Entropy of a three-state model with exclusions up to second neighbours on the square lattice

Each site of the infinite square lattice is in one of the states a, b, c. Nearest neighbours may not form the pair cc, and diagonal neighbours may not form the pairs aa or bb, in either order. All allowed configurations have weight 1. Bound κ = lim Z^(1/N), where Z sums these weights on a rectangle of N sites with free boundaries. The entropy per site is ln κ.

Bounds are rounded outwards (lower ones down, upper ones up), and the gaps between them come from the printed numbers.

Let λₙ and μₙ be the growth factors of Z per row on an open strip and on a cylinder, with rows of n sites. Building Z column by column instead uses a matrix S that is symmetric, because the weights are mirror symmetric. Rayleigh's principle for S, with half of a strip as trial vector, gives κ^(n−m) ≥ λₙ/λₘ for odd m < n, and tr Sⁿ gives κⁿ ≤ μₙ for even n (Calkin–Wilf).

Each growth factor is the top eigenvalue of a transfer matrix T. Rows equivalent under spatial symmetry or exchanging a with b form one class. Entry (i, j) sums the weights of all rows of class j that can follow one of class i. Rows that are forbidden, or that nothing can follow, are left out.

Strip of 1, on a, c: T = [2 1; 2 0], so λ₁ = 1 + √3 ≈ 2.7321.
Strip of 2, on aa, ab, ac: T = [1 0 2; 0 1 2; 1 1 1], so λ₂ = 3. Closing it changes nothing, so μ₂ = λ₂.
Strip of 3, on aaa, aab, aac, aba, abc, aca, cac: T = [1 0 2 0 0 1 1; 0 0 0 0 0 1 0; 1 0 1 0 0 1 0; 0 0 0 1 2 1 1; 0 0 0 1 1 1 0; 1 2 2 1 2 0 1; 1 0 0 1 0 1 0] has the characteristic factor x³ − 4x² − 3x + 4, so λ₃ ≈ 4.4709.
Cylinder of 3, on aaa, aac: T = [1 3; 1 2], so μ₃ = (3 + √13)/2 ≈ 3.3028.
Strip of 4, on aaaa, aaab, aaac, aaba, aabc, aaca, abab, abac, abbc, abcb, acac, caac, cabc: T = [1 0 2 0 0 2 0 0 0 0 2 1 0; 0 0 0 0 0 1 0 0 0 0 1 0 0; 1 0 1 0 0 2 0 0 0 0 1 0 0; 0 0 0 0 0 0 0 0 0 1 1 0 0; 0 0 0 0 0 0 0 0 0 1 0 0 0; 1 1 2 0 0 1 0 0 1 1 1 1 0; 0 0 0 0 0 0 1 2 0 2 2 0 1; 0 0 0 0 0 0 1 1 0 2 1 0 0; 0 0 0 0 0 1 0 0 0 0 0 0 0; 0 0 0 1 1 1 1 2 0 1 1 0 1; 1 1 1 1 0 1 1 1 0 1 1 0 0; 1 0 0 0 0 2 0 0 0 0 0 0 0; 0 0 0 0 0 0 1 0 0 2 0 0 0] maps (52, 15, 35, 15, 7, 47, 52, 35, 7, 47, 53, 22, 22) to (344, 100, 234, 100, 47, 313, 344, 234, 47, 313, 351, 146, 146), so 344/52 ≤ λ₄ ≤ 47/7. Numerically, λ₄ ≈ 6.6476.
Cylinder of 4, on aaaa, aaab, aaac, abab, abac, acac: T = [1 0 4 0 0 2; 0 0 0 0 0 1; 1 0 3 0 0 1; 0 0 0 1 4 2; 0 0 0 1 3 1; 1 2 2 1 2 1] has the characteristic factor x³ − 4x² − 11x − 2, so μ₄ ≈ 5.9164.

Each eigenvalue lies between a Rayleigh quotient and the largest ratio (Tv)ᵢ/vᵢ of a positive vector (Collatz–Wielandt), and what follows uses those enclosures unrounded, or the exact values. The table takes the best m, and gives the least gap so far in ln κ over the entropy, Δ ≈ 0.42 per site.
n | m | κ ≥ | κ ≤ | gap/Δ | time
2 | 1 | 1.0980 | 1.7321 | 109% | <0.01 s
3 | 1 | 1.2792 | – | 72% | <0.01 s
4 | 3 | 1.4868 | 1.5597 | 11% | <0.01 s
5 | 3 | 1.4928 | – | 10% | <0.01 s
6 | 5 | 1.5015 | 1.5314 | 4.7% | 0.01 s
7 | 5 | 1.5028 | – | 4.5% | <0.01 s
8 | 7 | 1.5057 | 1.5223 | 2.6% | 0.08 s
9 | 7 | 1.5063 | – | 2.5% | 0.07 s
10 | 9 | 1.5077 | 1.5183 | 1.7% | 0.9 s
11 | 9 | 1.5080 | – | 1.6% | 0.8 s
12 | 11 | 1.5089 | 1.5162 | 1.1% | 9 s

Parity matters here: μ₃^(1/3) = 1.489 is below κ. The trial vector may also weight the states a, b, c along each side of the strip: (0, 1, 1) lifts √(λ₃/λ₁) from 1.2792 to 1.5033, and (1, 3, 3) lifts √(λ₅/λ₃) from 1.4928 to 1.5125.

Altogether 1.5125 ≤ κ ≤ 1.5162, so 0.4137 ≤ ln κ ≤ 0.4163. With activities exp(∓0.2) for state c, μ₁₂ gives κ ≤ 1.4471 and κ ≤ 1.5957. By convexity, with κ ≥ 1.5125, its share ρ of the sites obeys 0.221 ≤ ρ ≤ 0.268.